Density-matrix bounds for boron trifluoride (BF₃) along its umbrella motion at B, (8e, 8o)

The model geometry is planar D3h, with these bond lengths in Å: each B–F 1.31. The three bonds of B make equal angles θ with a plane through it, and are tilted rigidly, at fixed azimuths, to θ = 0°, 10°, 15°, 20°, 25°, 30° and 40°. At each point H is the Coulomb Hamiltonian of 8 electrons in the 8 natural orbitals of a ¹A′ CASSCF/STO-3G solution, with 12 inner orbitals (7 a′, 5 a″) kept full. This finite model is defined by its integrals in double precision, and its lower bounds say nothing about the continuum.

Orbitals at 10° (Cs labels; main atomic weights):
1 (a′): nonbonding; F1 2p 56%, F2/F3 2p 36%
2 (a″): σ(B–F2, B–F3); F2/F3 2p 74%, B 2p 21%
3 (a′): σ(B–F2, B–F3); F2/F3 2p 47%, F1 2p 28%
4 (a′): σ(B–F1); F1 2p 73%, B 2p 16%
5 (a′): σ*(B–F); B 2s 39%, B 2p 32%
6 (a′): σ*(B–F1); B 2p 60%, F1 2p 14%
7 (a″): σ*(B–F2, B–F3); B 2p 68%, F2/F3 2p 19%
8 (a′): σ*(B–F2, B–F3); B 2p 51%, B 2s 19%, F2/F3 2p 18%

E(θ) is H's lowest singlet eigenvalue, in millihartree (mEh) from −318.643 hartree. The correlation energy will mean its depth below the restricted Hartree–Fock solution of H that is reached from Φ, the closed-shell determinant of these orbitals with most weight in that state. How do the lower bounds hold up along this path, and do MP2 or coupled cluster fall below them?

Energy bounds are rounded outwards (lower ones down, upper ones up), and MP2, CCSD and CCSD(T) energies towards E. The bounds' gaps, and the percentages that follow, come from the printed numbers.

⟨H⟩ is linear in the one- and two-electron density matrices (the moments), so its minimum under conditions that every state obeys is a lower bound, here certified in interval arithmetic. The minimizing moments are called the optimum. With annihilators a, occupations n = a†a and their total N, ⟨B†B⟩ ≥ 0 for any linear combination B of monomials aa (D), a†a† (Q) or a†a (G). For aaa (T1) or a†aa (T2), the three-electron terms cancel in ⟨B†B + BB†⟩ ≥ 0. The moments are spin-invariant, and obey the sum rules ⟨X(N − 8)⟩ = ⟨XS_z⟩ = 0 for X = 1 or a†a.

Full CI gives the trial state Ψ (¹A′), which is numerically exact, so the gaps below are the lower bounds' own slack.
θ | natural occupations | weight of Φ | correlation energy | E ≤
0° | 1.99 1.99 1.98 1.98 0.02 0.02 0.01 0.01 | 0.97 | 55.7 | −74.305
10° | 1.99 1.98 1.98 1.98 0.03 0.02 0.01 0.01 | 0.97 | 59.1 | −61.073
15° | 1.99 1.98 1.98 1.98 0.04 0.02 0.01 0.01 | 0.96 | 62.5 | −42.076
20° | 1.99 1.98 1.98 1.97 0.04 0.02 0.01 0.01 | 0.96 | 66.9 | −12.281
25° | 1.99 1.98 1.97 1.96 0.05 0.02 0.02 0.01 | 0.95 | 72.6 | 31.763
30° | 1.99 1.97 1.97 1.96 0.06 0.02 0.02 0.01 | 0.94 | 79.5 | 95.907
40° | 1.99 1.96 1.96 1.92 0.10 0.03 0.03 0.01 | 0.91 | 102 | 333.647

Lower bounds, with each gap as a share of the correlation energy:
θ | DQ | DQG | DQG+T1 | DQG+T1+T2
0° | −207.6 (239%) | −82.81 (15%) | −76.106 (3.2%) | −74.424 (0.21%)
10° | −213.0 (257%) | −69.50 (14%) | −63.030 (3.3%) | −61.233 (0.27%)
15° | −198.6 (250%) | −50.79 (14%) | −44.15 (3.3%) | −42.249 (0.28%)
20° | −172.8 (240%) | −21.34 (14%) | −14.49 (3.3%) | −12.467 (0.28%)
25° | −132.5 (226%) | 22.35 (13%) | 29.38 (3.3%) | 31.560 (0.28%)
30° | −73.9 (214%) | 86.22 (12%) | 93.31 (3.3%) | 95.684 (0.28%)
40° | 106 (223%) | 322.69 (11%) | 330.09 (3.5%) | 333.302 (0.34%)
mean seconds | 0.2 | 0.4 | 0.9 | 6.2

Next is the DQG optimum, uncertified. An eigenvalue is the least value of a condition's mean square over B with coefficients of norm 1 (– if above −10⁻⁵).
θ | DQG gap | largest difference from Ψ's occupations | T1 eigenvalue | T2 eigenvalue | gap closed by T1
0° | 8.505 | 0.0055 | −0.0046 | −0.0085 | 79%
10° | 8.427 | 0.0037 | −0.0046 | −0.0076 | 77%
15° | 8.714 | 0.0040 | −0.0049 | −0.0081 | 76%
20° | 9.059 | 0.0049 | −0.0053 | −0.0087 | 76%
25° | 9.413 | 0.0066 | −0.0056 | −0.0095 | 75%
30° | 9.687 | 0.0082 | −0.0061 | −0.010 | 73%
40° | 10.957 | 0.016 | −0.0075 | −0.013 | 68%

At 10°, Ψ has the leading weights |22220000⟩ 0.967, |12211100⟩ 0.0029, |22202000⟩ 0.0029 (digits are occupations of that point's natural orbitals, in order). The DQG optimum violates T1, for example on orbitals 2 [σ(B–F2, B–F3)], 5 [σ*(B–F)] and 7, 8 [σ*(B–F2, B–F3)]. Take B₁ = a₈↑a₇↑a₂↑ and B₂ = a₇↑a₅↑a₂↑ (braces are anticommutators).
rounded mean of | Ψ | DQG
{B₁†, B₁} = n₂↑n₇↑n₈↑ + (1−n₂↑)(1−n₇↑)(1−n₈↑) = 1 − n₂↑ − n₇↑ − n₈↑ + n₂↑n₇↑ + n₂↑n₈↑ + n₇↑n₈↑ | 0.0021 | 0.0017
{B₂†, B₂} = n₂↑n₅↑n₇↑ + (1−n₂↑)(1−n₅↑)(1−n₇↑) | 0.0020 | 0.0011
{B₁†, B₂} = −[n₂↑n₇↑ − (1−n₂↑)(1−n₇↑)]a†₈↑a₅↑ = (1 − n₂↑ − n₇↑)a†₈↑a₅↑ | −0.0020 | −0.0024
In the last column the cross term's size exceeds the Cauchy–Schwarz limit √(0.0017×0.0011) = 0.0014. For B = B₁ + B₂, ⟨B†B + BB†⟩ = 0.0017 + 0.0011 − 2×0.0024 = −0.0020, against 0.0001 in Ψ. Alone, this 2×2 block gives E ≥ −69.32, closing 2.1% of the gap.

That optimum also violates T2, for example on orbitals 2 [σ(B–F2, B–F3)], 4 [σ(B–F1)], 6 [σ*(B–F1)] and 7 [σ*(B–F2, B–F3)]. Take B₁ = a†₄↓a₇↓a₇↑ and B₂ = a†₆↑a₇↑a₂↑.
rounded mean of | Ψ | DQG
{B₁†, B₁} = (1−n₄↓)n₇↑n₇↓ + n₄↓(1−n₇↑)(1−n₇↓) = n₄↓ − n₄↓n₇↑ − n₄↓n₇↓ + n₇↑n₇↓ | 0.9808 | 0.9852
{B₂†, B₂} = n₂↑(1−n₆↑)n₇↑ + (1−n₂↑)n₆↑(1−n₇↑) | 0.0020 | −0.0001
{B₁†, B₂} = −[n₇↑ + (1−n₇↑)]a†₆↑a†₇↓a₄↓a₂↑ = −a†₆↑a†₇↓a₄↓a₂↑ | −0.0039 | −0.0210
The last column's −0.0001 for B₂ is already impossible, and the cross term makes it worse. For B = B₁ + 28B₂, ⟨B†B + BB†⟩ = 0.9852 − 784×0.0001 − 56×0.0210 = −0.2692, against 2.3304 in Ψ. Alone, this 2×2 block gains next to nothing.

At 40°, where the DQG gap is largest in mEh, Ψ has the leading weights |22220000⟩ 0.914, |22202000⟩ 0.025, |22111100⟩ 0.010. The DQG optimum violates T1, for example on orbitals 1 [σ(B–F1)], 2 [σ(B–F2, B–F3)], 4 [π(B–F1)] and 8 [σ*(B–F)]. Take B₁ = a₈↑a₄↑a₂↑ and B₂ = a₈↑a₂↑a₁↑.
rounded mean of | Ψ | DQG
{B₁†, B₁} = n₂↑n₄↑n₈↑ + (1−n₂↑)(1−n₄↑)(1−n₈↑) = 1 − n₂↑ − n₄↑ − n₈↑ + n₂↑n₄↑ + n₂↑n₈↑ + n₄↑n₈↑ | 0.0029 | 0.0066
{B₂†, B₂} = n₁↑n₂↑n₈↑ + (1−n₁↑)(1−n₂↑)(1−n₈↑) | 0.0017 | −0.0002
{B₁†, B₂} = −[n₂↑n₈↑ − (1−n₂↑)(1−n₈↑)]a†₄↑a₁↑ = (1 − n₂↑ − n₈↑)a†₄↑a₁↑ | −0.0009 | −0.0030
The last column's −0.0002 for B₂ is already impossible, and the cross term makes it worse. For B = B₁ + 2B₂, ⟨B†B + BB†⟩ = 0.0066 − 4×0.0002 − 4×0.0030 = −0.0062, against 0.0061 in Ψ. Alone, this 2×2 block gives E ≥ 322.76, closing 0.6% of the gap.

That optimum also violates T2, for example on orbitals 5 [π*(B–F)] and 7 [σ*(B–F2, B–F3)]. For B = a†₇↓a₇↑a₅↑, {B†, B} = n₅↑n₇↑(1−n₇↓) + (1−n₅↑)(1−n₇↑)n₇↓ = n₇↓ + n₅↑n₇↑ − n₅↑n₇↓ − n₇↑n₇↓ has the mean 0.0029 in Ψ, but −0.0014 in that optimum. Alone, this inequality gives E ≥ 322.74, closing 0.5% of the gap.

MP2, CCSD (iterated from the CISD amplitudes) and CCSD(T) are floating-point values for the same H, on the restricted Hartree–Fock solution that Φ relaxes to.
θ | HOMO–LUMO gap (hartree) | MP2 | CCSD | CCSD(T)
0° | 0.85 | −59.1 | −72.39 | −73.99
10° | 0.79 | −45.0 | −59.14 | −60.74
15° | 0.75 | −24.8 | −40.10 | −41.73
20° | 0.71 | 6.6 | −10.2 | −11.91
25° | 0.67 | 52.9 | 34.0 | 32.16
30° | 0.64 | 119.8 | 98.4 | 96.34
40° | 0.55 | 368.2 | 338.3 | 334.15
All the values shown lie above the upper bounds, and so above E.

One point's lower bound and another's upper bound enclose E(40°) − E(0°), which the trial energies put at 407.952.
conditions | at least | at most | width over that
DQG | 322.69 − (−74.305) = 396.995 | 333.647 − (−82.81) = 416.457 | 4.8%
DQG+T1 | 330.09 − (−74.305) = 404.395 | 333.647 − (−76.106) = 409.753 | 1.3%
DQG+T1+T2 | 333.302 − (−74.305) = 407.607 | 333.647 − (−74.424) = 408.071 | 0.11%
DQG proves that 0° is the lowest of these points in this orbital space, whereas DQ cannot rule out 10°, 15°, 20° or 25°.